A ring of 25 squares around 1/2 of a flux quantum

· · · · · A · ·
· · B C D E F G
· · H ○ ○ ○ ○ I
J K L ○ M N O P
Q R S T U V W ·
X Y · · · · · ·

A flux f = 1/2 threads the hole ○, and the lettered unit squares are field-free, with Neumann walls. Bound the lowest eigenvalue λ₁ of the continuum magnetic Laplacian.

Bounds, including those on the difference between two levels, are rounded outwards (lower ones down, upper ones up). Gaps and that difference come from the printed bounds.

For an upper bound, let ψ have constant modulus, and let its phase change only across the strips from the hole to the outside: C, D, F, H, I and T of length 1; AE, MU, NV and OW of length 2; JKL of length 3; MNOP of length 4. They cross at right angles in M, N and O, and add like resistors, to Σ1/length = 103/12, so λ₁ ≤ π²/(25×103/12) ≤ 0.0460.

From below, split ψ into its means on the squares and a remainder, which costs at least π². That gives 1/λ₁ ≤ 1/a + 1/π², where a is the lowest level of the squares' graph Laplacian, with the phase π on ST. Less 0.0206, that matrix has these Gaussian pivots:

square | neighbours | diagonal | pivot
A | E | 0.9794 | 0.979
B | C H | 1.9794 | 1.979
C | B D | 1.9794 | 1.474
D | C E | 1.9794 | 1.301
E | A D F | 2.9794 | 1.190
F | E G | 1.9794 | 1.139
G | F I | 1.9794 | 1.101
H | B L | 1.9794 | 1.075
I | G P | 1.9794 | 1.042
J | K Q | 1.9794 | 1.979
K | J L R | 2.9794 | 2.474
L | H K S | 2.9794 | 1.619
M | N U | 1.9794 | 1.979
N | M O V | 2.9794 | 2.474
O | N P W | 2.9794 | 2.575
P | I O | 1.9794 | 0.616
Q | J R X | 2.9794 | 2.345
R | K Q S Y | 3.9794 | 2.799
S | L R T | 2.9794 | 1.712
T | S U | 1.9794 | 1.395
U | M T V | 2.9794 | 1.641
V | N U W | 2.9794 | 1.528
W | O V | 1.9794 | 0.174
X | Q Y | 1.9794 | 1.345
Y | R X | 1.9794 | 0.00075

All 25 are positive, so a > 0.0206 and λ₁ ≥ 0.0205. On Crouzeix–Raviart triangles of diameter h:

h | edges | Liu's bound | linear Ritz | gap/Ritz | time
1 | 170 | 0.0225 | 0.0276 | 18% | 20 ms
1/2 | 640 | 0.0237 | 0.0258 | 8.1% | 50 ms
1/4 | 2480 | 0.02429 | 0.02510 | 3.2% | 80 ms
1/8 | 9760 | 0.02452 | 0.02484 | 1.3% | 0.4 s

Given Liu's bound on a higher level, Lehmann–Goerisch with quartic elements encloses two.

f | graph bound | given | λ₁ | λ₂ | strips' bound
1/10 | 0.00110 | λ₃ ≥ 0.154 | 0.001327 to 0.001328 | 0.09549 to 0.09551 | 12π²/64375 ≤ 0.00184
1/5 | 0.00439 | λ₃ ≥ 0.166 | 0.005255 to 0.005256 | 0.08134 to 0.08136 | 48π²/64375 ≤ 0.00736
3/10 | 0.00968 | λ₃ ≥ 0.177 | 0.01155 to 0.01157 | 0.06590 to 0.06591 | 108π²/64375 ≤ 0.0166
2/5 | 0.0162 | λ₃ ≥ 0.185 | 0.01945 to 0.01946 | 0.05204 to 0.05205 | 192π²/64375 ≤ 0.0295
9/20 | 0.0191 | λ₃ ≥ 0.187 | 0.02304 to 0.02306 | 0.04691 to 0.04692 | 243π²/64375 ≤ 0.0373
1/2 | 0.0205 | λ₃ ≥ 0.187 | 0.02467 to 0.02468 | 0.04477 to 0.04478 | 12π²/2575 ≤ 0.0460

At f = 1/2 they avoid crossing by 0.0200 to 0.0202, and the lower quartic state has these probabilities, in percent and uncertified:

  ·   ·   ·   ·   · 0.1   ·   ·
  ·   · 2.9 1.8 0.6 0.1 0.1 0.5
  ·   · 4.2   ○   ○   ○   ○ 1.2
7.1 6.6 5.8   ○ 4.8 4.3 3.3 2.3
7.3 7.0 6.3 5.7 5.0 4.4 3.8   ·
7.5 7.3   ·   ·   ·   ·   ·   ·